Density-matrix conditions for quinoxaline in the Hubbard model

The molecule is C₈H₆N₂, with the SMILES c1ccc2nccnc2c1. Its 10 heavy atoms, numbered in that order, have one π orbital each, and the 11 bonds are 1–2–…–10, 1–10 and 4–9. The Hamiltonian is H = −t Σ hᵢⱼ + Σ εᵢnᵢ + U Σ nᵢ↑nᵢ↓, where hᵢⱼ = Σσ (c†ᵢσ cⱼσ + h.c.) hops along a bond. Here t = 1 and U = 2, so energies are in units of t. The site energy εᵢ is −0.5 on nitrogens 5 and 8, and 0 elsewhere.

We bound E₀, the lowest energy of this finite lattice model with 10 π electrons and any spin, by minimizing ⟨H⟩ under conditions that every two-electron density matrix obeys. The dual solutions are verified in interval arithmetic.

Bounds are rounded outwards (lower ones down, upper ones up). Gaps, gains and their percentages come from the printed numbers.

The Hückel levels are −2.414, −1.686, −1.515, −1, −0.764, 0.414, 1, 1.186, 1.550 and 2.229, so 10 free electrons close a shell below a gap of 1.178. The best determinant found gives E₀ ≤ −9.7357 and a Lanczos vector of spin 0 over 63,504 determinants gives E₀ ≤ −10.3922, a correlation energy of 0.6565.

Averaged over spin rotations and the symmetry (1↔2, 3↔10, 4↔9, 5↔8, 6↔7), the one- and two-electron density matrices have 1355 distinct entries, which fix ⟨H⟩ and are tied by ⟨Σnᵢ⟩ = 10 and ⟨c†c(Σnᵢ − 10)⟩ = 0. Condition D asks for ⟨A†A⟩ ≥ 0 for every combination A of products cc, which gives blocks of 55 singlet and 45 triplet pairs. Alone, it lets all 45 electron pairs take the ground state of two electrons with the one-body terms divided by 9. That energy is at least −0.4936 for a singlet and −0.4556 for a triplet, so E₀ ≥ 45×(−0.4936) = −22.2120. This puts 8.84 electrons in one orbital.

Q does the same for c†c†, and G for c†c less a constant, with 100 charge and 100 spin operators. T1 and T2 ask for ⟨A†A + AA†⟩ ≥ 0 with A made of ccc or of c†cc, in which three-electron terms cancel. Here their terms lie on at most two atoms or on one of the 14 connected triples. Symmetry splits the blocks further.

conditions | largest block | seconds | E₀ ≥ | gap/correlation energy
DQ | 30 | 2.8 | −11.861 | 224%
DG | 50 | 8.6 | −10.572 | 27%
DQG | 50 | 10 | −10.5355 | 22%
DQG + T1 | 59 | 12 | −10.4927 | 15%
DQG + T2 terms within a bond | 50 | 10 | −10.5355 | 22%
DQG + T2 terms on any two atoms | 140 | 14 | −10.4942 | 16%
DQG + T1 + T2 | 182 | 28 | −10.4402 | 7.3%

The optima found violate the missing conditions by these lowest eigenvalues, for A with a unit vector of coefficients over distinct products of spin orbitals.

optimum | Q (singlet, triplet) | G (charge, spin) | T1 (spin ½, 3/2) | T2 (spin ½, 3/2)
D | −3.7, −3.7 | −7.6, −35 | −3.2, −2.4 | −18, −17
DQ | imposed | −0.41, −0.41 | −0.085, −0.029 | −0.41, −0.29
DG | −0.056, −0.0065 | imposed | −0.017, ≥ 0 | −0.023, −0.0077
DQG | imposed | imposed | −0.0050, ≥ 0 | −0.0088, −0.0075
DQG + T1 | imposed | imposed | imposed | −0.0064, −0.0073

A most violated T2 operator at the DQG optimum has 21%, 75% and 4% of its weight on one, two and three atoms. Of the 0.0953 that T1 and T2 gain together, T1 alone brings 45% and T2 within bonds 0%. Taking one block out of DQG lowers its unrounded bound by 0.248 for G's spin block, 0.115 for G's charge block, 0.027 for D's singlets, 0.027 for Q's singlets, 0.002 for D's triplets and 0.002 for Q's triplets. Some of the uncertified optimal moments compare with the symmetry-averaged trial state's as follows.

moment | DQ | DQG | all five | trial state
⟨n₁⟩ | 0.994 | 0.991 | 0.990 | 0.991
⟨n₃⟩ | 0.997 | 0.996 | 0.995 | 0.996
⟨n₄⟩ | 0.981 | 0.975 | 0.974 | 0.974
⟨n₅⟩ | 1.062 | 1.087 | 1.092 | 1.091
⟨n₆⟩ | 0.966 | 0.951 | 0.949 | 0.948
⟨n₁↑n₁↓⟩ | 0.090 | 0.166 | 0.172 | 0.176
⟨n₃↑n₃↓⟩ | 0.092 | 0.162 | 0.171 | 0.176
⟨n₄↑n₄↓⟩ | 0.087 | 0.163 | 0.178 | 0.185
⟨n₅↑n₅↓⟩ | 0.128 | 0.213 | 0.224 | 0.228
⟨n₆↑n₆↓⟩ | 0.077 | 0.147 | 0.153 | 0.157
⟨h₁₂⟩ | 1.099 | 1.142 | 1.137 | 1.135
⟨h₁,₁₀⟩ | 1.365 | 1.348 | 1.361 | 1.376
⟨h₃₄⟩ | 1.016 | 1.048 | 1.053 | 1.049
⟨h₄₅⟩ | 1.017 | 1.049 | 1.053 | 1.050
⟨h₄₉⟩ | 0.982 | 0.993 | 1.020 | 1.027
⟨S₁·S₂⟩ | −0.411 | −0.216 | −0.200 | −0.192
⟨S₁·S₁₀⟩ | −0.608 | −0.292 | −0.288 | −0.288
⟨S₃·S₄⟩ | −0.353 | −0.176 | −0.166 | −0.158
⟨S₄·S₅⟩ | −0.353 | −0.175 | −0.165 | −0.158
natural occupation 4 | 1.929 | 1.929 | 1.931 | 1.942
natural occupation 5 | 1.929 | 1.892 | 1.896 | 1.913
natural occupation 6 | 0.071 | 0.109 | 0.106 | 0.089
natural occupation 7 | 0.071 | 0.069 | 0.065 | 0.055

As the electron number N varies, the first three rungs give these lower bounds.

N | best determinant | trial spin | E₀ ≤ | DQ | DG | DQG | last gap/correlation energy
8 | −9.981 | 0 | −10.521 | −11.656 | −10.814 | −10.724 | 38%
9 | −10.020 | 1/2 | −10.582 | −11.939 | −10.866 | −10.799 | 39%
10 | −9.7357 | 0 | −10.3922 | −11.861 | −10.572 | −10.5355 | 22%
11 | −8.313 | 1/2 | −8.872 | −10.206 | −9.264 | −9.077 | 37%
12 | −6.571 | 0 | −7.134 | −8.200 | −7.542 | −7.274 | 25%